Li₃H⁹⁺ as a tall trigonal pyramid: a lower bound from the local energy of a combination of Slater functions

An electron moves around these fixed nuclei, with positions (x, y, z) in bohr:
  1: charge 1 at (0, 0, 1.19)
  2: charge 3 at (0.55, 0, −0.01)
  3: charge 3 at (−0.28, 0.48, −0.01)
  4: charge 3 at (−0.28, −0.48, −0.01)
E is the ground-state energy. In atomic units, without the constant repulsion between the nuclei, H = −∇²/2 + V, where V is the sum over the nuclei of −(charge)/(distance from the nucleus). Write Δ for ∇².
A variational calculation with many Gaussians gives E ≈ −13.050 (computed). The task is to prove a lower bound without a basis set.

Terms that are alike share a coefficient, and are written as sums:
  Σ is over all the nuclei
  Σ_A is over nucleus 1
  Σ_B is over nuclei 2, 3 and 4
  Σ_K is over the pairs (2, 3), (2, 4) and (3, 4), 0.96 apart
  Σ_L is over the pairs (1, 2), (1, 3) and (1, 4), 1.3 apart
  Σ_T is over the triple (2, 3, 4)
  Σ_U is over the triples (1, 2, 3), (1, 2, 4) and (1, 3, 4)
Inside a sum, a, b and d are the electron's distances from the first, second and third nucleus. So |∇a| = 1 and Δa = 2/a, and c = ∇a·∇b is the cosine of the angle between the directions to the two nuclei. Also r² = x² + y² + z².

For a positive function P, which may have cusps but no kink across a surface, the local energy of φ = P is
  W = Hφ/φ = V − ΔP/(2P).
For any state ψ, integration by parts gives ⟨ψ|H − W|ψ⟩ = ∫|∇ψ − ψ∇φ/φ|²/2 ≥ 0, so E ≥ inf W (Barta's inequality). If P is a linear combination of fixed functions, W ≥ a given bound is one linear constraint on the coefficients for each point, so the best bound comes from linear programs, and needs no integrals. Only a few constraints are active. Adding a multiple of f to P changes W at the rate ((V − W)f − Δf/2)/P. The sum of these rates, weighted by the active constraints' Lagrange multipliers, is the rate at which the best bound starts to change, so it gives the coefficient's sign. The exception is an f that outgrows P far away, as a negative coefficient would then make P negative. Limits are for ε → 0⁺. Where W diverges, the constraint is that its leading coefficient is not negative, and the rates are those of that coefficient. The rates use the printed coefficients. Multipliers and optimized values are only computed. The multipliers add up to 1, apart from those where W diverges, and negligible ones are left out. “Proved” means that P > 0 and W ≥ the bound were verified for all configurations by interval arithmetic on boxes, with 1/r as a coordinate far away, and with each pole bounded through its coefficient. Proved bounds are rounded down, and the gaps and their percentages come from the bounds and E as printed.

Far away, W tends to −k²/2 if P falls off as exp(−kr), so the bound can only approach E if k ≤ √(−2E) ≈ 5.11. Start with equal orbitals on all the nuclei, P = Σ(exp(−4.5a)). At a nucleus, W has a pole with coefficient 4.5/P minus the charge. For one nucleus of each kind:
  nucleus 1: P ≈ 1.008, coefficient 3.464
  nucleus 2: P ≈ 1.029, coefficient 1.373
No pole is negative, and E ≥ −19.2 is proved, which leaves a gap of 6.2 to the computed E. W is lowest at (0, 0, 0.03), 0.55 from nucleus 2, which is constraint (1).

Each new term comes from a scan of simple ones, with exponents and constants sized from the variational calculation. Every candidate in turn is added, with all the coefficients roughly optimized, and is set aside if that fails or makes them very large. One of the rest is picked by how close its bound comes to the computed E, with a penalty for a long formula. The other candidates shown are sampled afterwards, favouring those that gain, but leaving out any that beat it or nearly tie. Pairs of the candidates shown are tried too, though some may be skipped. A pair is kept only if it looks clearly better than those tried that include the term picked and have no tiny coefficient. The search also tries dropping a term that it added earlier. These tries are reported only when they are adopted.

Round 1. About 80 candidates are tried for a term βf, including these:
  f = Σ_A(a² exp(−4.5a)), Δf = Σ_A((6 − 27a + 20.25a²) exp(−4.5a)). It outgrows P far away, so β ≥ 0.
  f = Σ_T(exp(−1.5a − 1.5b − 1.5d)).
  f = Σ_K(exp(−3a − 3b)), Δf = Σ_K((−6/a − 6/b + 18 + 18c) exp(−3a − 3b)).
  f = Σ_K((a − b)² exp(−2.25a − 2.25b)), Δf = Σ_K((4(a − b)/a − 4.5(a − b)²/a − 4(a − b)/b − 4.5(a − b)²/b + 4(1 − c) + 10.125(1 + c)(a − b)²) exp(−2.25a − 2.25b)).
  f = Σ_U(exp(−1.5a − 1.5b − 1.5d)).
With all the coefficients optimized again:
  f | rate at (1) | best β | bound
  Σ_A(a² exp(−4.5a)) | 0.040 | 20 | −18.8
  Σ_T(exp(−1.5a − 1.5b − 1.5d)) | 3.3 | 12 | −14.2
  Σ_K(exp(−3a − 3b)) | 3.6 | 6.4 | −16.8
  Σ_K((a − b)² exp(−2.25a − 2.25b)) | −2.9 | −1.8 | −15.7
  Σ_U(exp(−1.5a − 1.5b − 1.5d)) | 2.7 | 9.4 | −15.4
Keep Σ_T(exp(−1.5a − 1.5b − 1.5d)), so that P = Σ(exp(−4.5a)) + β Σ_T(exp(−1.5a − 1.5b − 1.5d)).
With β = 12, E ≥ −14.17 is proved, which leaves a gap of 1.1.
At the optimum, the active constraints are:
  (1) (0.6, 0, 0.39), 0.40 from nucleus 2: multiplier 0.76
  (2) (0.53, 0, 0.58), 0.59 from nucleus 2: multiplier 0.24

Round 2. About 70 candidates are tried for a term γf, including these:
  f = Σ_L((a − b)² exp(−2.25a − 2.25b)), Δf = Σ_L((4(a − b)/a − 4.5(a − b)²/a − 4(a − b)/b − 4.5(a − b)²/b + 4(1 − c) + 10.125(1 + c)(a − b)²) exp(−2.25a − 2.25b)).
  f = r² exp(−4.5√(0.2 + r²)), Δf = (6 + 20.25r⁴/(0.2 + r²) + 4.5r⁴/((0.2 + r²)√(0.2 + r²)) − 31.5r²/√(0.2 + r²)) exp(−4.5√(0.2 + r²)). It outgrows P far away, so γ ≥ 0.
  f = Σ_T((a + b + d) exp(−1.5a − 1.5b − 1.5d)). It outgrows P far away, so γ ≥ 0.
  f = Σ_K(exp(−2.25a − 2.25b)/(a + b)), Δf = Σ_K((−4.5/(a(a + b)) − 4.5/(b(a + b)) + 10.125(1 + c)/(a + b) − 2/(a(a + b)²) − 2/(b(a + b)²) + 9(1 + c)/(a + b)² + 4(1 + c)/(a + b)³) exp(−2.25a − 2.25b)).
  f = Σ_L(ab exp(−3a − 3b)), Δf = Σ_L((2a/b + 2b/a − 6a(2 + c) − 6b(2 + c) + 2c + 18ab(1 + c)) exp(−3a − 3b)).
With all the coefficients optimized again:
  f | rates at (1), (2) | weighted sum | best γ | bound
  Σ_L((a − b)² exp(−2.25a − 2.25b)) | −0.0031, −0.58 | −0.14 | −0.62 | −14.13
  r² exp(−4.5√(0.2 + r²)) | 0.097, 0.20 | 0.12 | 4.1 | −13.87
  Σ_T((a + b + d) exp(−1.5a − 1.5b − 1.5d)) | 0.21, 0.39 | 0.25 | 1.7 | −13.85
  Σ_K(exp(−2.25a − 2.25b)/(a + b)) | −0.39, −0.31 | −0.37 | −0.61 | −13.97
  Σ_L(ab exp(−3a − 3b)) | 0.076, 0.28 | 0.12 | 3.1 | −13.99
Keep Σ_T((a + b + d) exp(−1.5a − 1.5b − 1.5d)), so that P = Σ(exp(−4.5a)) + β Σ_T(exp(−1.5a − 1.5b − 1.5d)) + γ Σ_T((a + b + d) exp(−1.5a − 1.5b − 1.5d)).
With γ = 1.7 and β = 6, E ≥ −13.86 is proved, which leaves a gap of 0.81.
At the optimum, the active constraint is:
  (1) (0.45, 0, 0.25), 0.28 from nucleus 2: multiplier 1

Round 3. So far k = 4.5. Try other values in P = Σ(exp(−ka)) + β Σ_T(exp(−ka/3 − kb/3 − kd/3)) + γ Σ_T((a + b + d) exp(−ka/3 − kb/3 − kd/3)), with k/3 rounded up to two digits, optimizing the coefficients for each:
  k = 3.6: −14.67
  k = 4: −13.79
  k = 4.4: −13.83
  k = 4.5: −13.85
  k = 4.8: −13.86
  k = 5.1: −13.98
Keep k = 4, so that P = Σ(exp(−4a)) + β Σ_T(exp(−1.4a − 1.4b − 1.4d)) + γ Σ_T((a + b + d) exp(−1.4a − 1.4b − 1.4d)).
With γ = −0.2 and β = 7, E ≥ −13.81 is proved, which leaves a gap of 0.76.
At the optimum, the active constraints are:
  (1) (0.45, 0, 0.23), 0.26 from nucleus 2: multiplier 0.81
  (2) (0.33, 0, 0.5), 0.56 from nucleus 2: multiplier 0.19

Round 4. About 70 candidates are tried for a term δf, including these:
  f = Σ_K(ab exp(−2a − 2b)), Δf = Σ_K((2a/b + 2b/a − 8a − 8b + 2c + 8ab − 4ac − 4bc + 8abc) exp(−2a − 2b)). It outgrows P far away, so δ ≥ 0.
  f = Σ_L(exp(−3a − 3b)), Δf = Σ_L((−6/a − 6/b + 18 + 18c) exp(−3a − 3b)).
  f = Σ_K((a − b)² exp(−2a − 2b)), Δf = Σ_K((4(a − b)/a − 4(a − b)²/a − 4(a − b)/b − 4(a − b)²/b + 4(1 − c) + 8(1 + c)(a − b)²) exp(−2a − 2b)).
  f = Σ_A(a² exp(−4a)), Δf = Σ_A((6 − 24a + 16a²) exp(−4a)). It outgrows P far away, so δ ≥ 0.
  f = Σ_B(a exp(−4a)), Δf = Σ_B((2/a − 16 + 16a) exp(−4a)). It outgrows P far away, so δ ≥ 0.
  f = Σ_L(exp(−2a − 4b)), Δf = Σ_L((−4/a − 8/b + 20 + 16c) exp(−2a − 4b)).
With all the coefficients optimized again:
  f | rates at (1), (2) | weighted sum | best δ | bound
  Σ_K(ab exp(−2a − 2b)) | −0.42, 0.58 | −0.23 | no gain (meaning under about 1% of what is left to gain)
  Σ_L(exp(−3a − 3b)) | 0.16, 0.46 | 0.22 | 0.94 | −13.69
  Σ_K((a − b)² exp(−2a − 2b)) | 0.40, −0.25 | 0.28 | 1.0 | −13.62
  Σ_A(a² exp(−4a)) | −0.096, 0.20 | −0.040 | no gain
  Σ_B(a exp(−4a)) | −0.038, 0.54 | 0.072 | no gain
  Σ_L(exp(−2a − 4b)) | 0.46, 0.44 | 0.46 | 0.66 | −13.64
Keep Σ_K((a − b)² exp(−2a − 2b)), so that P = Σ(exp(−4a)) + β Σ_T(exp(−1.4a − 1.4b − 1.4d)) + γ Σ_T((a + b + d) exp(−1.4a − 1.4b − 1.4d)) + δ Σ_K((a − b)² exp(−2a − 2b)).
With δ = 1, γ = 0.2 and β = 9.7, E ≥ −13.63 is proved, which leaves a gap of 0.58.
At the optimum, the active constraints are:
  (1) (0.26, 0.45, 0.13), 0.55 from nucleus 2: multiplier 0.56
  (2) (0.49, 0, 0.12), 0.14 from nucleus 2: multiplier 0.33
  (3) (0.17, 0, 0.55), 0.66 from nucleus 1: multiplier 0.11

Round 5. The term Σ_T((a + b + d) exp(−1.4a − 1.4b − 1.4d)) now adds little, as the others alone can reach −13.63.
Drop it, so that P = Σ(exp(−4a)) + β Σ_T(exp(−1.4a − 1.4b − 1.4d)) + δ Σ_K((a − b)² exp(−2a − 2b)).
With δ = 1 and β = 10.4, E ≥ −13.64 is proved, which leaves a gap of 0.59.
At the optimum, the active constraints are:
  (1) (0.19, 0, 0.56), 0.66 from nucleus 1: multiplier 0.88
  (2) (0.53, 0, 0.06), 0.073 from nucleus 2: multiplier 0.12

Round 6. About 70 candidates are tried for a term γf, including these:
  f = Σ_L((a − b)² exp(−2a − 2b)), Δf = Σ_L((4(a − b)/a − 4(a − b)²/a − 4(a − b)/b − 4(a − b)²/b + 4(1 − c) + 8(1 + c)(a − b)²) exp(−2a − 2b)).
  f = Σ_K(exp(−3a − 3b)).
  f = exp(−6√(0.2 + r²)), Δf = (36r²/(0.2 + r²) + 6r²/((0.2 + r²)√(0.2 + r²)) − 18/√(0.2 + r²)) exp(−6√(0.2 + r²)).
  f = Σ_K((a² − b²) exp(−6a) + (b² − a²) exp(−6b)), Δf = Σ_K((−36a + 12b²/a + 36a² − 36b² + 24bc) exp(−6a) + (12a²/b − 36b − 36a² + 24ac + 36b²) exp(−6b)).
With all the coefficients optimized again:
  f | rates at (1), (2) | weighted sum | best γ | bound
  Σ_L((a − b)² exp(−2a − 2b)) | −0.93, 0.72 | −0.73 | −0.029 | −13.62
  Σ_K(exp(−3a − 3b)) | −0.14, 0.034 | −0.12 | −0.072 | −13.63
  exp(−6√(0.2 + r²)) | −0.022, −0.32 | −0.058 | −1.6 | −13.55
  Σ_K((a² − b²) exp(−6a) + (b² − a²) exp(−6b)) | 0.72, −18 | −1.5 | −0.010 | −13.62
Keep exp(−6√(0.2 + r²)), so that P = Σ(exp(−4a)) + β Σ_T(exp(−1.4a − 1.4b − 1.4d)) + δ Σ_K((a − b)² exp(−2a − 2b)) + γ exp(−6√(0.2 + r²)).
With γ = −1.6, δ = 0.9 and β = 10.7, E ≥ −13.56 is proved, which leaves a gap of 0.51.
At the optimum, the active constraints are:
  (1) (0.04, 0, 0.55), 0.64 from nucleus 1: multiplier 0.76
  (2) (0.55, 0, 0.08), 0.090 from nucleus 2: multiplier 0.18
  (3) (0, 0, 0.06), 0.55 from nucleus 2: multiplier 0.06

Round 7. About 70 candidates are tried for a term ηf, including these:
  f = Σ_L(exp(−4b)/(0.5 + a)), Δf = Σ_L((−8/(b(0.5 + a)) + 16/(0.5 + a) − 2/(a(0.5 + a)²) + 8c/(0.5 + a)² + 2/(0.5 + a)³) exp(−4b)).
  f = Σ_L((b² − a²) exp(−15b)), Δf = Σ_L((30a²/b − 90b − 225a² + 60ac + 225b²) exp(−15b)).
  f = Σ_L((b² − a²) exp(−6b)), Δf = Σ_L((12a²/b − 36b − 36a² + 24ac + 36b²) exp(−6b)).
  f = Σ_L(exp(−4b)/(1 + a)), Δf = Σ_L((−8/(b(1 + a)) + 16/(1 + a) − 2/(a(1 + a)²) + 8c/(1 + a)² + 2/(1 + a)³) exp(−4b)).
With all the coefficients optimized again:
  f | rates at (1), (2), (3) | weighted sum | best η | bound
  Σ_L(exp(−4b)/(0.5 + a)) | 0.15, 2.6, −0.60 | 0.55 | 0.35 | −13.47
  Σ_L((b² − a²) exp(−15b)) | 0.00077, −0.97, 0.059 | −0.17 | no gain
  Σ_L((b² − a²) exp(−6b)) | 0.60, −7.1, 1.6 | −0.73 | −0.018 | −13.54
  Σ_L(exp(−4b)/(1 + a)) | −0.0034, 1.9, −0.47 | 0.31 | 0.65 | −13.46
Keep Σ_L(exp(−4b)/(1 + a)), so that P = Σ(exp(−4a)) + β Σ_T(exp(−1.4a − 1.4b − 1.4d)) + δ Σ_K((a − b)² exp(−2a − 2b)) + γ exp(−6√(0.2 + r²)) + η Σ_L(exp(−4b)/(1 + a)).
With η = 0.7, γ = −1.7, δ = 0.8 and β = 12.2, E ≥ −13.47 is proved, which leaves a gap of 0.42.

So far, P = Σ(exp(−4a)) + 12.2 Σ_T(exp(−1.4a − 1.4b − 1.4d)) + 0.8 Σ_K((a − b)² exp(−2a − 2b)) − 1.7 exp(−6√(0.2 + r²)) + 0.7 Σ_L(exp(−4b)/(1 + a))
gives E ≥ −13.47. The gap is 3.2% of the binding energy, −E.

The search went further. Those steps are left out, as each gained little or was not proved, but they did lead to a better bound. The best one proved is E ≥ −13.41, which leaves a gap of 0.36, and comes from
  P = Σ(exp(−4a)) + 21.1 Σ_T(exp(−1.4a − 1.4b − 1.4d)) + Σ_K((a − b)² exp(−2a − 2b)) − 3 exp(−6√(0.2 + r²)) + 1.8 Σ_L(exp(−4b)/(1 + a)) + 0.9 Σ_K(exp(−4b)/(1 + a) + exp(−4a)/(1 + b)).